Sharing out the kinetic energy in H₄³⁺ as an evenly spaced chain

Nuclei 1–4, each of charge 1, are fixed on the z axis at 0, 1.2, 2.4 and 3.6. An electron in ℝ³, at distances r₁, …, r₄ from them, has H = −½Δ − 1/r₁ − 1/r₂ − 1/r₃ − 1/r₄ in atomic units. How well do fragments of fewer than 4 nuclei bound its ground energy E from below?

Bounds are rounded outwards (lower ones down, upper ones up). Gaps, and the percentages of them closed, come from the printed bounds.

The point group D∞h makes the sites within {1,4} and {2,3} equivalent. The distances are
site | to 1 | to 2 | to 3 | to 4
1 | 0 | 1.2 | 2.4 | 3.6
2 | 1.2 | 0 | 1.2 | 2.4

If H is an average of Hamiltonians with charges on fewer sites, E is at least the average of their ground energies, since H's ground state is a trial state for each of these fragments. If each fragment's weight is shared among its images under D∞h, it's enough to match the total charges 2 on {1,4} and 2 on {2,3}. Single atoms do best with charge 4 each and the weights 1/2 and 1/2, which gives E ≥ −8. For more sites, a search with linear programs picks weights, and charges in steps of 0.25. Pairs are certified in spheroidal coordinates, larger fragments by Birman–Schwinger.

With nearest-neighbour pairs:
−½Δ − 2/r₁ − 2/r₂ (sites 1.2 apart) ≥ −4.053, weight 1
Its images average to H, so E ≥ −4.053.

With all pairs:
−½Δ − 2/r₁ − 2/r₃ (sites 2.4 apart) ≥ −2.946, weight 1
Its images average to H, so E ≥ −2.946.

With triples:
−½Δ − 1.25/r₁ − 1/r₂ − 1.5/r₃ (sites 1.2, 2.4, 1.2 apart) ≥ −2.733, weight 1/2
−½Δ − 1.5/r₁ − 1/r₂ − 1.75/r₃ ≥ −3.227, weight 1/12
−½Δ − 1.25/r₁ − 1.25/r₂ − 1.75/r₄ (sites 1.2, 3.6, 2.4 apart) ≥ −2.602, weight 5/12
The charges add up: (1/2)(1.25) + (1/12)(1.5) + (5/12)(3) = 2 on {1,4}; (1/2)(2.5) + (1/12)(2.75) + (5/12)(1.25) = 2 on {2,3}. So E ≥ −(1/2)(2.733) − (1/12)(3.227) − (5/12)(2.602) ≥ −2.720.

All 4 nuclei together, with 20 Sturmian shells each, give −2.54902 ≤ E ≤ −2.54802 in 0.6 s. Gaps are measured from −2.54802.
fragments | site sets tried | lower | gap/(−E) | previous gap closed | added time
atoms | 2 | −8 | 214% | – | –
nearest-neighbour pairs | 2 | −4.053 | 59% | 72% | 0.1 s
all pairs | 4 | −2.946 | 16% | 74% | 0.3 s
triples | 2 | −2.720 | 6.7% | 57% | 4.4 s

By weight, the chosen pairs are 2.40 apart, against 2.00 over all 6 pairs. Searching again without one pair and its equivalents takes −2.946 to −3.314 for {1,3}. The pair bound lets each fragment choose its own state, with these uncertified moments:
state | ⟨−½Δ⟩ | ⟨1/r⟩ at 1,4 | ⟨1/r⟩ at 2,3
{1,3}, charges 2, 2 | 1.76 | 1.18 | 1.18
all 4 | 0.95 | 0.632 | 1.12
On average they pay 1.76 of kinetic energy for 4.71 of attraction, where the real state pays 0.95 for 3.5.

The nuclei repel by at least 3.611, so the −4.053 from nearest-neighbour pairs, unlike the atoms' bound, puts this geometry above −0.5, the energy of hydrogen and 3 distant bare nuclei.